Which of P, Q, G, T1 and T2 are needed: 8 electrons in 7 orbitals of acrylamide with its H6–C1–C2–C3 dihedral at 80°

Acrylamide (C₃H₅NO, SMILES C=CC(N)=O, with its heavy atoms numbered from the left), turned about its C1–C2 bond so that the dihedral H6–C1–C2–C3 is 80° (from 0°). Bond lengths in Å: C1–C2 1.32; C2–C3 1.49; C2–H8 1.08. We keep 8 electrons in 7 localized RHF/6-31G orbitals, and freeze the other 30. Filled in the mean field: 1 = σ(C2–C3), 2 = σ(C2–H8), 3 = p(N), 4 = π(C1–C2). Empty: 5 = π*(C1–C2), 6 = σ*(C2–H8), 7 = σ*(C2–C3).

H = Σ h_pq E_pq + ½ Σ (pq|rs)(E_pq E_rs − δ_qr E_ps), where E_pq = a_p†a_q + b_p†b_q, and a and b annihilate up and down electrons. Our bounds are for this finite model, defined by these rounded integrals, with h_pq = h_qp, (pq|rs) = (qp|rs) = (rs|pq) and all others zero. Repulsion integrals under 12 were replaced by their mean field. All energies are in millihartree.
h11 = −3654, h22 = −3350, h33 = −2464, h44 = −2746, h55 = −2380, h66 = −2460, h77 = −2646, h12 = −148, h13 = 13, h14 = −71, h15 = 23, h16 = −53, h17 = −187, h23 = −11, h24 = 58, h25 = −26, h26 = −318, h27 = −79, h34 = −74, h35 = −30, h45 = 478, h56 = 119, h57 = −119, h67 = −1
(11|11) = 707, (11|22) = 404, (11|33) = 291, (11|44) = 403, (11|55) = 371, (11|66) = 409, (11|77) = 646, (22|22) = 680, (22|33) = 214, (22|44) = 388, (22|55) = 371, (22|66) = 641, (22|77) = 412, (33|33) = 601, (33|44) = 198, (33|55) = 180, (33|66) = 208, (33|77) = 293, (44|44) = 432, (44|55) = 443, (44|66) = 385, (44|77) = 399, (55|55) = 501, (55|66) = 371, (55|77) = 372, (66|66) = 653, (66|77) = 419, (77|77) = 639
(12|12) = 16, (14|14) = 29, (15|15) = 20, (16|16) = 18, (17|17) = 155, (24|24) = 24, (25|25) = 21, (26|26) = 160, (27|27) = 20, (45|45) = 126, (46|46) = 15, (47|47) = 16, (56|56) = 14, (57|57) = 15, (67|67) = 21
(11|12) = 13, (11|15) = −23, (11|26) = 96, (11|27) = 32, (11|34) = 14, (11|45) = −107, (22|12) = 21, (22|16) = 27, (22|17) = 90, (22|25) = 26, (22|45) = −106, (33|17) = −46, (33|27) = 13, (33|35) = 30, (33|45) = −33, (44|17) = 63, (44|26) = 77, (44|45) = −29, (44|67) = −14, (55|17) = 72, (55|26) = 77, (55|34) = −15, (55|35) = −16, (55|45) = 28, (55|67) = −16, (66|12) = 14, (66|16) = 21, (66|17) = 97, (66|25) = 23, (66|45) = −104, (77|15) = −18, (77|26) = 102, (77|27) = 25, (77|34) = 12, (77|45) = −103, (77|56) = 12
(12|16) = 14, (12|17) = 12, (12|27) = 14, (12|45) = −13, (12|67) = 13, (14|15) = −22, (14|25) = −12, (14|47) = 13, (14|57) = −16, (15|47) = −12, (15|57) = 15, (16|27) = 12, (16|67) = 17, (17|26) = 38, (17|34) = −12, (17|45) = −33, (24|25) = −21, (24|46) = 15, (24|56) = −14, (25|46) = −13, (25|56) = 15, (26|45) = −35, (27|67) = 17, (46|56) = −13, (47|57) = −13

We want the energy E of the lowest singlet to within 0.5. In which order should the standard conditions be added, and which make others redundant? The variational 2-RDM (two-electron reduced density matrix) lower bound, or bootstrap, is a semidefinite program. Its unknowns are the one- and two-body moments (expectation values), and it minimizes ⟨H⟩ under conditions that the true state meets. The moments that it finds, the minimizer, need not be those of any state. They can be taken real, and averaged over spin rotations. They obey the sum rules ⟨N⟩ = 8, ⟨E_pq N⟩ = 8⟨E_pq⟩ and ⟨S²⟩ = 0, with ⟨b_p†a_q S₊⟩ = 0 since S₊ = Σ a_p†b_p annihilates a singlet. The usual conditions are ⟨O†O⟩ ≥ 0 for every O that removes two electrons (the P condition), adds two (Q) or moves one (G), and each splits into a singlet and a triplet block by the spin of O. We start with Q alone. We leave aside doublet T2, which is by far the largest block. At each step we try several further conditions, and keep the cheapest that meets the target, or else the cheapest that gains at least three quarters as much as the best.

For orbital 1, say, α1 = a1†a1, β1 = b1†b1, α1′ = 1 − α1, n1 = E11, m1 = 2 − n1, S1 is its spin, and s1 and d1 project on single and double occupation. A configuration lists the number of electrons in each orbital. The upper bound comes from a trial state, here the lowest singlet eigenvector, at −14624.132. Its main configurations, with their weights rounded down, are 2222000 89.0%, 2220200 6.7%, 2022020 0.74%, 0222002 0.54%, 2221100 0.39%, 2121110 0.34%. Numbers are computed in floating point unless they are called proved. Proved bounds are rounded outwards. Unproved energies and gains can be off by 1 in their last digit, as we round them so that they add up. Working uses the printed numbers, an expectation value given without working uses the unrounded moments, and a 0 may be a small number rounded.

Step 1. Q alone gives −16348.347, which leaves a gap of 1724.215. We show a few of the moments, rounded, in units of 10⁻³. We mostly pick ones that differ a lot from the trial state's, or that a test below depends on.
moment | meaning | trial state | minimizer
d6 | σ*(C2–H8) doubly occupied | 9 | −1881
d7 | σ*(C2–C3) doubly occupied | 6 | −1818
n5 | electrons in π*(C1–C2) | 170 | 1837
n6n7 | electrons in σ*(C2–H8) times electrons in σ*(C2–C3) | 2 | 6209
S6·S7 | spin correlation of σ*(C2–H8) and σ*(C2–C3) | −1 | −2045
E62 | an electron from σ(C2–H8) to σ*(C2–H8) | 4 | 376
E75 | an electron from π*(C1–C2) to σ*(C2–C3) | 32 | 573
Against the trial state, the minimizer changes the terms of H that move no electrons by −1409.45. Among the others, it saves most on moving an electron from π*(C1–C2) to σ*(C2–C3) (−128.92), then an electron from σ(C2–H8) to σ*(C2–H8) (−125.76), then an electron from σ(C2–C3) to σ*(C2–C3) (−96.50).
With K = n5 + n6 + n7 electrons excited, ⟨K(K − 1)⟩/⟨K⟩ would be 1 for double excitations alone. It is 1.03 in the trial state and 1.24 in the minimizer, whose excitations come in larger bunches.

To find the numbered tests, we scan thousands of simple inequalities at the minimizer, and pick a few that it breaks, favouring short ones with a large estimated gain.

(1) This tests the spins and occupations of σ*(C2–H8) and σ*(C2–C3) with the G operators u = a7†a6 and v = b7†b6.
⟨u†u⟩ = ⟨α6α7′⟩ = ⟨½ n6 − ¼ n6n7 − ⅓ S6·S7⟩ = ½(−882) − ¼(6209) − ⅓(−2045) ≈ −1312, which is already impossible
⟨v†v⟩ = ⟨β6β7′⟩ = ⟨½ n6 − ¼ n6n7 − ⅓ S6·S7⟩ = ½(−882) − ¼(6209) − ⅓(−2045) ≈ −1312, which is already impossible
⟨u†v⟩ = ⟨a6†b7†b6a7⟩ = ⟨−⅔ S6·S7⟩ = −⅔(−2045) ≈ 1363
For O = u − v, ⟨O†O⟩ = −1312 + (−1312) − 2(1363) = −5350, which is impossible. The trial state gives 24.5.

(2) This tests a diagonal element of P on σ*(C2–H8), with u = a6b6.
⟨u†u⟩ = ⟨α6β6⟩ = ⟨d6⟩ = −1881, which is impossible. The trial state gives 8.6.

Erdahl's T1 condition is ⟨O†O + OO†⟩ ≥ 0 for any sum O of products of three annihilators. The three-body terms cancel. T2 is like T1, but for products of a creator followed by two annihilators. Doublet or quartet limits O to that spin.
A condition's cost is its number of Lagrange multipliers: one for an equation or inequality, and r(r + 1)/2 for each spin block with r rows, which makes 3724 for P, Q and G. Its least eigenvalue is that of its matrix at the current minimizer, in the moments' units, with a row for each distinct product of operators. Its gain is the rise in the bound when we add it and solve again.
condition | cost | least eigenvalue | gain
singlet P | 406 | −1976 | 1609.258
triplet P | 231 | −500 | 996.977
singlet G | 1225 | −5952 | 1704.463
triplet G | 1225 | −2976 | 1644.608
doublet T1 | 6328 | −1988 | 1705.480
quartet T1 | 630 | −500 | 1006.713
quartet T2 | 10878 | −2976 | 1694.979
We keep singlet P, and the gap falls to 114.957.

Step 2.
moment | meaning | trial state | minimizer
d6 | σ*(C2–H8) doubly occupied | 9 | 36
n6n7 | electrons in σ*(C2–H8) times electrons in σ*(C2–C3) | 2 | 634
S6·S7 | spin correlation of σ*(C2–H8) and σ*(C2–C3) | −1 | 139
E62² | a pair from σ(C2–H8) to σ*(C2–H8) | −180 | −365
E71E62 | electrons from σ(C2–C3) to σ*(C2–C3) and from σ(C2–H8) to σ*(C2–H8) | −49 | −580
⟨K(K − 1)⟩/⟨K⟩ is 2.05, against 1.03 in the trial state.

(3) An odd number of electrons in σ*(C2–C3) leaves a net spin. With Y = n7 − 1 and T = 2 S6 − S7, Y + 2Tz is odd, so its square is at least 1, and averaging over rotations gives 3Y² + 4T² ≥ 3.
⟨Y²⟩ = ⟨1 − n7 + 2 d7⟩ = 1000 − 62 + 2(31) = 1000
⟨T²⟩ = ⟨3 s6 + ¾ s7 − 4 S6·S7⟩ = 3(1) + ¾(0) − 4(139) = −553
⟨3Y² + 4T² − 3⟩ = 3(1000) + 4(−553) − 3000 = −2212, which is impossible. The trial state gives 114.

(4) This tests a diagonal element of G on σ*(C2–H8) and σ*(C2–C3), with u = a6†a7.
⟨u†u⟩ = ⟨α6′α7⟩ = ⟨½ n7 − ¼ n6n7 − ⅓ S6·S7⟩ = ½(62) − ¼(634) − ⅓(139) ≈ −174, which is impossible. The trial state gives 10.2.

condition | cost | least eigenvalue | gain
triplet P | 231 | −202 | 33.203
singlet G | 1225 | −576 | 102.783
triplet G | 1225 | −169 | 37.446
doublet T1 | 6328 | −283 | 103.655
quartet T1 | 630 | −222 | 53.863
quartet T2 | 10878 | −339 | 107.531
We keep singlet G, and the gap falls to 12.174.

Step 3.
moment | meaning | trial state | minimizer
d6 | σ*(C2–H8) doubly occupied | 9 | 14
m2m4 | holes in σ(C2–H8) times holes in π(C1–C2) | 9 | 36
m2n5 | holes in σ(C2–H8) times electrons in π*(C1–C2) | 13 | 45
E62² | a pair from σ(C2–H8) to σ*(C2–H8) | −180 | −231
E71² | a pair from σ(C2–C3) to σ*(C2–C3) | −155 | −211
⟨K(K − 1)⟩/⟨K⟩ is 1.67, against 1.03 in the trial state.

(5) This tests the amplitude for moving a pair from σ(C2–H8) to σ*(C2–H8) with the G operators u = b2†a6, v = b6†a2 and w = b5†a4.
⟨u†u⟩ = ⟨β2′α6⟩ = ⟨¼ m2n6 + ⅓ S2·S6⟩ = ¼(52) + ⅓(−2) ≈ 12.3
⟨v†v⟩ = ⟨α2β6′⟩ = ⟨1 − ½ m2 − ½ n6 + ¼ m2n6 + ⅓ S2·S6⟩ = 1000 − ½(33) − ½(28) + ¼(52) + ⅓(−2) ≈ 982
⟨w†w⟩ = ⟨α4β5′⟩ = ⟨1 − ½ m4 − ½ n5 + ¼ m4n5 + ⅓ S4·S5⟩ = 1000 − ½(169) − ½(177) + ¼(314) + ⅓(−4) ≈ 904
⟨u†v⟩ = ⟨−a6†b6†b2a2⟩ = ⟨−½ E62²⟩ = −½(−231) = 115.5
⟨u†w⟩ = ⟨−a6†b5†b2a4⟩ = ⟨−⅓ E52E64 − ⅙ E62E54⟩ = −⅓(138) − ⅙(65) ≈ −57
⟨v†w⟩ = ⟨−a4†b6†b5a2⟩ = ⟨−⅓ E42E65 − ⅙ E62E45⟩ = −⅓(46) − ⅙(−27) ≈ −10.8
For O = 20u − 2v + w, ⟨O†O⟩ = 400(12.3) + 4(982) + 904 − 80(115.5) + 40(−57) − 4(−10.8) ≈ −1725, which is impossible. The trial state gives 344.

(6) Let T = S5 + S6 + S7, the spin of π*(C1–C2), σ*(C2–H8) and σ*(C2–C3), and X = s5 − s6 − s7. If just 5 is singly occupied, X = 1 and a spin is left over, so T² ≥ ¾. Otherwise X ≤ 0. So T² ≥ ¾X.
⟨T² − ¾X⟩ = ⟨(3/2) s6 + (3/2) s7 + 2 S5·S6 + 2 S5·S7 + 2 S6·S7⟩ = (3/2)(1) + (3/2)(3) + 2(−6) + 2(−6) + 2(2) = −14, which is impossible. The trial state gives 2.3.

condition | cost | least eigenvalue | gain
triplet P | 231 | −2.4 | 1.392
triplet G | 1225 | −27 | 7.740
doublet T1 | 6328 | −14 | 10.719
quartet T1 | 630 | −2.4 | 1.773
quartet T2 | 10878 | −27 | 11.239
We keep doublet T1, and the gap falls to 1.455.

Step 4. The unit is now 10⁻⁴.
moment | meaning | trial state | minimizer
m1m2 | holes in σ(C2–C3) times holes in σ(C2–H8) | 17 | 89
m1n5 | holes in σ(C2–C3) times electrons in π*(C1–C2) | 112 | 161
m2n5 | holes in σ(C2–H8) times electrons in π*(C1–C2) | 134 | 183
n6n7 | electrons in σ*(C2–H8) times electrons in σ*(C2–C3) | 17 | 82
E51E74 | electrons from σ(C2–C3) to π*(C1–C2) and from π(C1–C2) to σ*(C2–C3) | 475 | 711
Against the trial state, the minimizer changes the terms of H that move no electrons by +2.87. Among the others, it saves most on moving two electrons from σ(C2–C3) and π(C1–C2) to π*(C1–C2) and σ*(C2–C3) (−0.69), then a pair from σ(C2–C3) to σ*(C2–C3) (−0.67), then two electrons from σ(C2–H8) and π(C1–C2) to π*(C1–C2) and σ*(C2–H8) (−0.64).

(7) This tests the amplitude for moving two electrons from σ(C2–H8) and σ*(C2–H8) to σ(C2–C3) and σ*(C2–C3) with the T1 operators u = a1a5a7 and v = a2a5a6, writing (u,v) for ⟨u†v + vu†⟩.
(u,u) = ⟨α1α5α7 + α1′α5′α7′⟩ = ⟨½ m1 − ¼ m1n5 − ¼ m1n7 + ¼ n5n7 + ⅓ S1·S5 + ⅓ S1·S7 + ⅓ S5·S7⟩ = ½(212) − ¼(161) − ¼(307) + ¼(136) + ⅓(−5) + ⅓(−4) + ⅓(−58) ≈ 0.7
(v,v) = ⟨α2α5α6 + α2′α5′α6′⟩ = ⟨½ m2 − ¼ m2n5 − ¼ m2n6 + ¼ n5n6 + ⅓ S2·S5 + ⅓ S2·S6 + ⅓ S5·S6⟩ = ½(263) − ¼(183) − ¼(393) + ¼(147) + ⅓(−4) + ⅓(−5) + ⅓(−61) ≈ 0.9
(u,v) = ⟨a1†a7†a6a2⟩ = ⟨⅙ E12E76 − ⅙ E72E16⟩ = ⅙(−13) − ⅙(2) = −2.5
For O = u + v, (O,O) = 0.7 + 0.9 + 2(−2.5) = −3.4, which is impossible. The trial state gives 1.

condition | cost | least eigenvalue | gain
triplet P | 231 | 4.1 | 0.000
triplet G | 1225 | −37 | 0.842
quartet T1 | 630 | −2.7 | 0.059
quartet T2 | 10878 | −36 | 1.003
The last addition has cut the gain of triplet P from 1.392 to 0.000. We keep quartet T2, and the gap falls to 0.452.

That meets the target. Have later blocks made earlier ones redundant? We try without each, as long as one of P, Q and G stays whole to keep the moments bounded.
without | cost saved | gap
singlet P | 406 | 0.704
singlet G | 1225 | 6.990
doublet T1 | 6328 | 0.935
quartet T2 | 10878 | 1.455
The target needs each of these.

T2′ extends T2 by letting each of its two squares add its own single annihilators, on any of the same orbitals, to O.
We are left with singlet Q, triplet Q, singlet P, singlet G, doublet T1 and quartet T2, which cost 19474 and leave 0.452. For comparison, P, Q and G leave 4.409, and all nine blocks leave 0.418. Adding all of T2′ to those, at a cost of 74781, would leave 0.045.

For the conditions that we kept, the Lagrange multipliers write H as a constant plus terms with nonnegative expectation values (a sum-of-squares certificate, too long to print). Rounding them and the trial state, checking in exact arithmetic and rounding the result outwards proves −14624.585 ≤ E ≤ −14624.132.
Evaluating the certificate in the trial state shows where the remaining gap is, rounded so as to add up: 0.034 in singlet Q, 0.002 in triplet Q, 0.052 in singlet P, 0.109 in singlet G, 0.129 in doublet T1 and 0.126 in quartet T2.